Shooting with a truncated series for a Coulomb-plus-linear potential in five dimensions

(a) A particle in five dimensions has H = −∇² + V with V = r − 16/r (ħ²/2m = 1). E₀ is its lowest energy. Enclose E₀ with a few terms of a Taylor series.
(b) E₀ is its lowest energy with angular momentum ℓ = 2. The rest is as in (a).
(c) E₀ is its lowest energy with angular momentum ℓ = 3. The rest is as in (a).

Bounds are rounded outwards (lower ones down, upper ones up). Gaps and percentages come from the rounded numbers as printed.

(a) The ground state has no node, so work among radial states. Here ∇²ψ = ψ″ + 4ψ′/r, with weight r⁴.

Solve (H − E)Pφ = 0 by a series P = Σcₙrⁿ with c₀ = 1, and cut it off, leaving (H − E)Pφ = Rφ. If P > 0 and R ≥ 0, Barta's inequality gives E₀ ≥ E. If R ≤ 0 up to a first zero of P, then Pφ cut off there is a trial state, and E₀ ≤ E.

With E = −31/2 and φ = e^(−7r/2), n(n + 3)cₙ = (7n − 9)cₙ₋₁ + (13/4)cₙ₋₂ + cₙ₋₃. So c₁ = (−2)/4 = −1/2 and c₂ = (−5/2 + 13/4)/10 = 3/40. Stopping there,
  P = 3r²/40 − r/2 + 1 = (1/16)(r − 4)² + r²/80 > 0
  R = 3r³/40 − 41r²/160 + 11r/40 = (3/40)r(r − 41/24)² + 431r/7680 ≥ 0
so E₀ ≥ −31/2 = −15.5.

With E = −77/5 and φ = e^(−4r), n(n + 3)cₙ = (8n − 8)cₙ₋₁ − (3/5)cₙ₋₂ + cₙ₋₃. So c₁ = 0/4 = 0, c₂ = (−3/5)/10 = −3/50, c₃ = (−24/25 + 1)/18 = 1/450 and c₄ = (4/75 + 9/250)/28 = 67/21000. Stopping there,
  P = 67r⁴/21000 + r³/450 − 3r²/50 + 1 = (r − 4)²(67r²/21000 + 437r/15750 + 1/16) + 6101r²/126000 + 883r/15750 > 0
  R = 67r⁵/21000 + 97r⁴/315000 + 107r³/2625 ≥ 0
so E₀ ≥ −77/5 = −15.4.

With E = −46/3 and φ = e^(−4r), n(n + 3)cₙ = (8n − 8)cₙ₋₁ − (2/3)cₙ₋₂ + cₙ₋₃. So c₁ = 0/4 = 0 and c₂ = (−2/3)/10 = −1/15. Stopping there,
  P(5) = 1 − 5/3 < 0
  −R = r³/15 − 2r²/45 + r/15 = (1/15)r(r − 1/3)² + 8r/135 ≥ 0 up to r = 5
so E₀ ≤ −46/3 < −15.333.

So −15.400 ≤ E₀ ≤ −15.333, a gap of 0.40% of the kinetic energy (16.6). Numerically (uncertified) E₀ ≈ −15.3820. On the same scale the lower bounds −15.500 and −15.400 miss it by 0.71% and 0.11%, and the upper by 0.30%.

(b) Writing ψ = r²Yf(r), with Y a spherical harmonic, makes f a radial function in 9 dimensions, with ∇²f = f″ + 8f′/r and weight r⁸.

With E = −11/5 and φ = e^(−3r), n(n + 7)cₙ = (6n + 2)cₙ₋₁ − (34/5)cₙ₋₂ + cₙ₋₃. So c₁ = 8/8 = 1 and c₂ = (14 − 34/5)/18 = 2/5. Stopping there,
  P = 2r²/5 + r + 1 > 0
  R = 2r³/5 − 43r²/25 + 11r/5 = (2/5)r(r − 43/20)² + 351r/1000 ≥ 0
so E₀ ≥ −11/5 = −2.2.

With E = −19/10 and φ = e^(−5r/2), n(n + 7)cₙ = (5n − 1)cₙ₋₁ − (87/20)cₙ₋₂ + cₙ₋₃. So c₁ = 4/8 = 1/2, c₂ = (9/2 − 87/20)/18 = 1/120 and c₃ = (7/60 − 87/40 + 1)/30 = −127/3600. Stopping there,
  P(6) = 1 + 3 + 3/10 − 381/50 < 0
  −R = 127r⁴/3600 − 3883r³/24000 + 1487r²/7200 = (127/3600)r²(r − 7/3)² + 613r³/216000 + 937r²/64800 ≥ 0 up to r = 6
so E₀ ≤ −19/10 = −1.9.

So −2.20 ≤ E₀ ≤ −1.90, a gap of 5.3% of the kinetic energy (5.70). Numerically (uncertified) E₀ ≈ −1.979. On the same scale the lower bound misses it by 3.9%, and the upper by 1.4%.

(c) Writing ψ = r³Yf(r), with Y a spherical harmonic, makes f a radial function in 11 dimensions, with ∇²f = f″ + 10f′/r and weight r¹⁰.

With E = −1/3 and φ = e^(−5r/2), n(n + 9)cₙ = (5n + 4)cₙ₋₁ − (71/12)cₙ₋₂ + cₙ₋₃. So c₁ = 9/10 and c₂ = (63/5 − 71/12)/22 = 401/1320. Stopping there,
  P = 401r²/1320 + 9r/10 + 1 > 0
  R = 401r³/1320 − 2843r²/3168 + 191r/132 = (401/1320)r(r − 2)² + 5033r²/15840 + 51r/220 ≥ 0
so E₀ ≥ −1/3 > −0.34.

With E = 2 and φ = e^(−2r), n(n + 9)cₙ = 4ncₙ₋₁ − 6cₙ₋₂ + cₙ₋₃. So c₁ = 4/10 = 2/5 and c₂ = (16/5 − 6)/22 = −7/55. Stopping there,
  P(6) = 1 + 12/5 − 252/55 < 0
  −R = 7r³/55 − 64r²/55 + 161r/55 = (7/55)r(r − 32/7)² + 103r/385 ≥ 0 up to r = 6
so E₀ ≤ 2.

With E = 3/4 and φ = e^(−5r/2), n(n + 9)cₙ = (5n + 4)cₙ₋₁ − 7cₙ₋₂ + cₙ₋₃. So c₁ = 9/10, c₂ = (63/5 − 7)/22 = 14/55, c₃ = (266/55 − 63/10 + 1)/36 = −17/1320, c₄ = (−17/55 − 98/55 + 9/10)/52 = −131/5720 and c₅ = (−3799/5720 + 119/1320 + 14/55)/70 = −2741/600600. Stopping there,
  P(5) = 1 + 9/2 + 70/11 − 425/264 − 16375/1144 − 342625/24024 < 0
  −R = 2741r⁶/600600 − 97r⁵/10725 + 387r⁴/50050 = (2741/600600)r⁴(r − 1)² + r⁵/12012 + 173r⁴/54600 ≥ 0 up to r = 5
so E₀ ≤ 3/4 = 0.75.

So −0.34 ≤ E₀ ≤ 0.75, a gap of 23% of the kinetic energy (4.71). Numerically (uncertified) E₀ ≈ 0.276. On the same scale the lower bound misses it by 13%, and the upper bounds 2.00 and 0.75 by 37% and 10%.